The third electron miniband of a nonpolar ZnO/MgZnO superlattice with eight layers in 8.5 nm

At zero in-plane momentum, an electron's envelope u(z) has H = −(d/dz) p (d/dz) + V, with p = (38.1/m) meV nm² for a relative mass m. These model layers repeat without end:

layer | material | d (nm) | V (meV) | m
1 | Mg0.3Zn0.7O | 0.8 | 420 | 0.3
2 | ZnO | 1.5 | 0 | 0.24
3 | Mg0.3Zn0.7O | 0.8 | 420 | 0.3
4 | ZnO | 1 | 0 | 0.24
5 | Mg0.3Zn0.7O | 0.5 | 420 | 0.3
6 | ZnO | 1.5 | 0 | 0.24
7 | Mg0.3Zn0.7O | 1.2 | 420 | 0.3
8 | ZnO | 1.2 | 0 | 0.24

Enclose miniband 3 for all Bloch vectors, in meV.

All bounds are rounded outwards (lower ones down, upper ones up). Widths, gaps and percentages come from the printed bounds.

A free (Neumann) cut lets u jump, so it can only lower the levels. A hard (Dirichlet) one forces u = 0, and can only raise them. Neither leaves any dependence on the Bloch vector. Cutting all eight interfaces leaves boxes with levels V + p(jπ/d)², from j = 0 if free and j = 1 if hard. Here p ≈ 127.00, 158.75, 127.00, 158.75, 127.00, 158.75, 127.00, 158.75 and pπ²/d² ≈ 1958.5, 696.36, 1958.5, 1566.8, 5013.8, 696.36, 870.44, 1088.1. Rounded outwards, the free levels start 0, 0, 0, 0 and the hard ones 697, 697, 1089, 1291.

Cutting through the middles of layers 1, 3, 5 and 7 leaves four wells.

between layers | lowest free levels ≥ | lowest hard levels ≤
1 and 3 | 121.0, 546.3 | 285.3, 1161.9
3 and 5 | 148.5, 849.8 | 538.2
5 and 7 | 117.7, 539.9 | 287.5, 1152.0
7 and 1 | 159.8 | 334.3, 1341.1

Sorted, these put miniband 3 in [148.5, 334.3] and miniband 4 above 159.8, which doesn't separate them.

Each level is certified by a count. A layer's solution with end values u and w gives ⟨H − E⟩ = a(u² + w²) − 2buw, where q = √(|E − V|/p), a = pq cot qd and b = pq/sin qd (hyperbolic if E < V). Adding these forms gives an exact Schur complement, a cyclic matrix in which neighbouring interfaces couple by −b (the last by +b if u is antiperiodic). So the levels below E number Σ ⌊qd/π⌋, over layers with E > V, plus that matrix's negative pivots (Wittrick–Williams).

By Floquet theory the bottom of miniband 3 is the third periodic level. At E = 234.6, with p and q unrounded in the later columns:

layer | E − V | q | qd | a | b
1 | −185.4 | 1.2082 | 0.967 | 205.36 | 136.48
2 | 234.6 | 1.2156 | 1.823 | −49.83 | 199.31
3 | −185.4 | 1.2082 | 0.967 | 205.36 | 136.48
4 | 234.6 | 1.2156 | 1.216 | 71.57 | 205.83
5 | −185.4 | 1.2082 | 0.604 | 284.17 | 239.18
6 | 234.6 | 1.2156 | 1.823 | −49.83 | 199.31
7 | −185.4 | 1.2082 | 1.450 | 171.32 | 76.19
8 | 234.6 | 1.2156 | 1.459 | 21.71 | 194.20

From the interface before layer 1, the diagonal is 227.07, 155.53, 155.53, 276.93, 355.74, 234.34, 121.49, 193.03 and the corner entry −194.20. These rounded entries have pivots 227, 73.5, −385, 325, 226, −19.3, 2176, 0.12, of the same signs as the exact ones, so the count is 0 + 2 = 2 and the bottom is above 234.6.

The top of miniband 3 is the third antiperiodic level. At E = 266.9:

layer | E − V | q | qd | a | b
1 | −153.1 | 1.0980 | 0.878 | 197.62 | 140.04
2 | 266.9 | 1.2966 | 1.945 | −80.82 | 221.14
3 | −153.1 | 1.0980 | 0.878 | 197.62 | 140.04
4 | 266.9 | 1.2966 | 1.297 | 57.89 | 213.83
5 | −153.1 | 1.0980 | 0.549 | 279.02 | 241.68
6 | 266.9 | 1.2966 | 1.945 | −80.82 | 221.14
7 | −153.1 | 1.0980 | 1.318 | 160.98 | 80.45
8 | 266.9 | 1.2966 | 1.556 | 3.05 | 205.86

From the interface before layer 1, the diagonal is 200.67, 116.80, 116.80, 255.51, 336.91, 198.20, 80.16, 164.03 and the corner entry 205.86. These rounded entries have pivots 201, 19.1, −2447, 264, 163, −159, 387, −0.30, of the same signs as the exact ones, so the count is 0 + 3 = 3 and the top is below 266.9.

Bisecting on the same count gives the levels for each choice of cut:

cut at | bottom ≥ | top ≤ | excess over the last row's width | time
every interface | 0 | 1089 | 3283% | –
every barrier | 148.5 | 334.3 | 477% | 0.6 s
middle of layer 1 only | 191.5 | 283.2 | 185% | 0.2 s on average
middle of layer 2 only | 187 | 316 | 301% | –
middle of layer 3 only | 234.4 | 284.0 | 54% | –
middle of layer 4 only | 229.5 | 266.9 | 16% | –
middle of layer 5 only | 206.4 | 281.8 | 134% | –
middle of layer 6 only | 184 | 301 | 263% | –
middle of layer 7 only | 225.2 | 278.2 | 65% | –
middle of layer 8 only | 225 | 332 | 232% | –
no cut | 234.63 | 266.82 | – | 0.1 s

The free cut in layer 1 loses about 43 at the bottom. Adding γu² just after it and subtracting γu² just before it changes nothing in the uncut crystal, but makes the bound 225.97 at γ = −180, 234.63 at γ = −360 and 226.59 at γ = −730 meV nm. These γ are chosen from the uncut crystal's edge state, as about half, once and twice its p(du/dz)/u ≈ −363 there.

With no cut, the bottom is also at most 234.64 and the top at least 266.81, so the width lies in [32.17, 32.19]. Miniband 2 ends in [179.99, 180.00], so the gap below lies in [54.63, 54.65]. Miniband 4 starts in [331.99, 332.00], so the gap above lies in [65.17, 65.19].